The order of the low levels of C₃¹⁶⁺ (isosceles triangle with apex angle 120°, R = 1 bohr)

Two electrons move in the continuum around fixed nuclei: C(1) and C(3) are each a distance R from C(2), at an angle of 120°, where R = 1. In atomic units Ĥ = h₁ + h₂ + 1/r₁₂, with h = −∇²/2 − 6/r_C(1) − 6/r_C(2) − 6/r_C(3). Energies omit the nuclear repulsion, 2·36/1 + 36/1.732 ≈ 92.785. The point group is C2v, with C(1) at (0, 0.87, −0.17), C(2) at (0, 0, 0.33) and C(3) at (0, −0.87, −0.17). Levels are numbered 1¹A₁, 2¹A₁, … in each sector. How much of their order can be proved?

Bounds are rounded outwards (lower ones down, upper ones up). Gaps come from the printed numbers.

The states of h below −8.4 are counted by the eigenvalues above 1 of its Birman–Schwinger kernel. Expanding that in 1950 Sturmians, with a bound on the rest, shows that eigenvalue number 22 is at most 0.979, so there are only 21: 9×a₁ + 6×b₂ + 4×b₁ + 2×a₂. Gaussian orbitals |i⟩ approximate those, and 5×a₁ + a₂ + 3×b₂ + 2×b₁ more allow for correlation. Bounds on their residuals prove h ≥ Σ eᵢ|i⟩⟨i| − 8.4(1 − P), where P projects on all 32. These are the main ones used below, with their radius about the centre of charge, their mean inverse distance from each kind of centre (which shows where they sit) and their e:

orbital | √⟨r²⟩ | ⟨1/r_C(1)⟩ | ⟨1/r_C(2)⟩ | e
1a₁ | 0.449 | 1.08 | 5.75 | −30.149
1b₂ | 0.902 | 3.26 | 1.03 | −27.597
2a₁ | 0.893 | 3.21 | 1.29 | −27.466
3a₁ | 0.652 | 1.25 | 1.83 | −16.508
2b₂ | 0.75 | 1.32 | 1.83 | −15.961
1b₁ | 0.77 | 1.01 | 1.65 | −15.659
4a₁ | 0.97 | 1.05 | 1.77 | −14.103

Without repulsion a configuration has its bare energy, the sum of its e. A state with an electron outside P is only known to lie above −30.149 − 8.4 = −38.549, a ceiling on every bound from these orbitals. Bazley's projection restores part of the repulsion: by Cauchy–Schwarz, 1/r₁₂ is at least the operator that is (Q r₁₂ Q)⁻¹ on a set Q of configurations and 0 elsewhere, so that replacement lowers every level. Here Q holds all 1024 products, and the true Ĥ in the same space gives upper bounds (28 s). Each gap is relative to the level's distance below the one-electron ion at −30.137.

level | leading configuration (uncertified) | its bare energy | lower | upper | gap
1¹A₁ | (1a₁)² 68% | −30.149 − 30.149 = −60.298 | −57.571 | −57.362 | 0.77%
1³B₂ | 1a₁ 1b₂ over 99% | −30.149 − 27.597 = −57.746 | −56.741 | −56.695 | 0.17%
1¹B₂ | 1a₁ 1b₂ 99% | −30.149 − 27.597 = −57.746 | −56.667 | −56.617 | 0.19%
1³A₁ | 1a₁ 2a₁ over 99% | −30.149 − 27.466 = −57.615 | −56.590 | −56.545 | 0.17%
2¹A₁ | 1a₁ 2a₁ 67% | −30.149 − 27.466 = −57.615 | −56.077 | −55.819 | 1.0%
2³B₂ | 1b₂ 2a₁ over 99% | −27.597 − 27.466 = −55.063 | −54.446 | −54.393 | 0.22%
3¹A₁ | (1b₂)² 51% | −27.597 − 27.597 = −55.194 | −54.439 | −54.382 | 0.24%
2¹B₂ | 1b₂ 2a₁ 98% | −27.597 − 27.466 = −55.063 | −51.957 | −51.486 | 2.2%
4¹A₁ | (2a₁)² 52% | −27.466 − 27.466 = −54.932 | −51.951 | −51.481 | 2.2%
2³A₁ | 1a₁ 3a₁ 99% | −30.149 − 16.508 = −46.657 | −45.265 | −45.214 | 0.34%
5¹A₁ | 1a₁ 3a₁ 97% | −30.149 − 16.508 = −46.657 | −45.054 | −44.920 | 0.91%
3³B₂ | 1a₁ 2b₂ 99% | −30.149 − 15.961 = −46.110 | −44.646 | −44.557 | 0.62%
3¹B₂ | 1a₁ 2b₂ 98% | −30.149 − 15.961 = −46.110 | −44.457 | −44.253 | 1.4%
1³B₁ | 1a₁ 1b₁ 98% | −30.149 − 15.659 = −45.808 | −44.435 | −44.385 | 0.35%
1¹B₁ | 1a₁ 1b₁ 97% | −30.149 − 15.659 = −45.808 | −44.297 | −44.197 | 0.71%
4³B₂ | 1b₂ 3a₁ 95% | −27.597 − 16.508 = −44.105 | −43.052 | −43.005 | 0.37%
3³A₁ | 1a₁ 4a₁ 96% | −30.149 − 14.103 = −44.252 | −43.018 | −42.965 | 0.41%
4¹B₂ | 1b₂ 3a₁ 87% | −27.597 − 16.508 = −44.105 | −43.018 | −42.958 | 0.47%

The same calculation puts every other level at −42.942 or above, so exactly 10·1 + 8·3 = 34 states lie lower, counting each level's spin and spatial degeneracy. The proved order is 1¹A₁ < 1³B₂ < 1¹B₂ < 1³A₁ < 2¹A₁ < {2³B₂, 3¹A₁} < {2¹B₂, 4¹A₁} < 2³A₁ < 5¹A₁ < 3³B₂ < {3¹B₂, 1³B₁, 1¹B₁} < {4³B₂, 3³A₁, 4¹B₂}, with chains of overlapping enclosures in braces. Within braces, 1³B₁ lies below 1¹B₁.

Separate Temple–Lehmann bounds with correlated Gaussians narrow 1¹A₁ to [−57.37185, −57.36990], 1³B₂ to [−56.696630, −56.696189] and 1¹B₂ to [−56.618502, −56.618222].

Where one configuration makes up at least half of both a triplet and a singlet of the same symmetry, the best of these enclosures test Hund's rule. The means are those of the pure configuration in each spin:

configuration | levels | ⟨r₁₂⟩ | ⟨1/r₁₂⟩ | singlet − triplet | lower level
1a₁ 1b₂ | 1³B₂, 1¹B₂ | 1.05, 0.990 | 1.02, 1.15 | [0.077687, 0.078408] | triplet
1a₁ 2a₁ | 1³A₁, 2¹A₁ | 1.02, 0.973 | 1.04, 1.36 | [0.468, 0.771] | triplet
1b₂ 2a₁ | 2³B₂, 2¹B₂ | 1.69, 0.398 | 0.616, 3.63 | [2.436, 2.960] | triplet
1a₁ 3a₁ | 2³A₁, 5¹A₁ | 0.803, 0.752 | 1.47, 1.82 | [0.160, 0.345] | triplet
1a₁ 2b₂ | 3³B₂, 3¹B₂ | 0.760, 0.699 | 1.57, 1.92 | [0.100, 0.393] | triplet
1a₁ 1b₁ | 1³B₁, 1¹B₁ | 0.814, 0.758 | 1.46, 1.71 | [0.088, 0.238] | triplet
1b₂ 3a₁ | 4³B₂, 4¹B₂ | 1.04, 1.01 | 1.13, 1.27 | [−0.013, 0.094] | undecided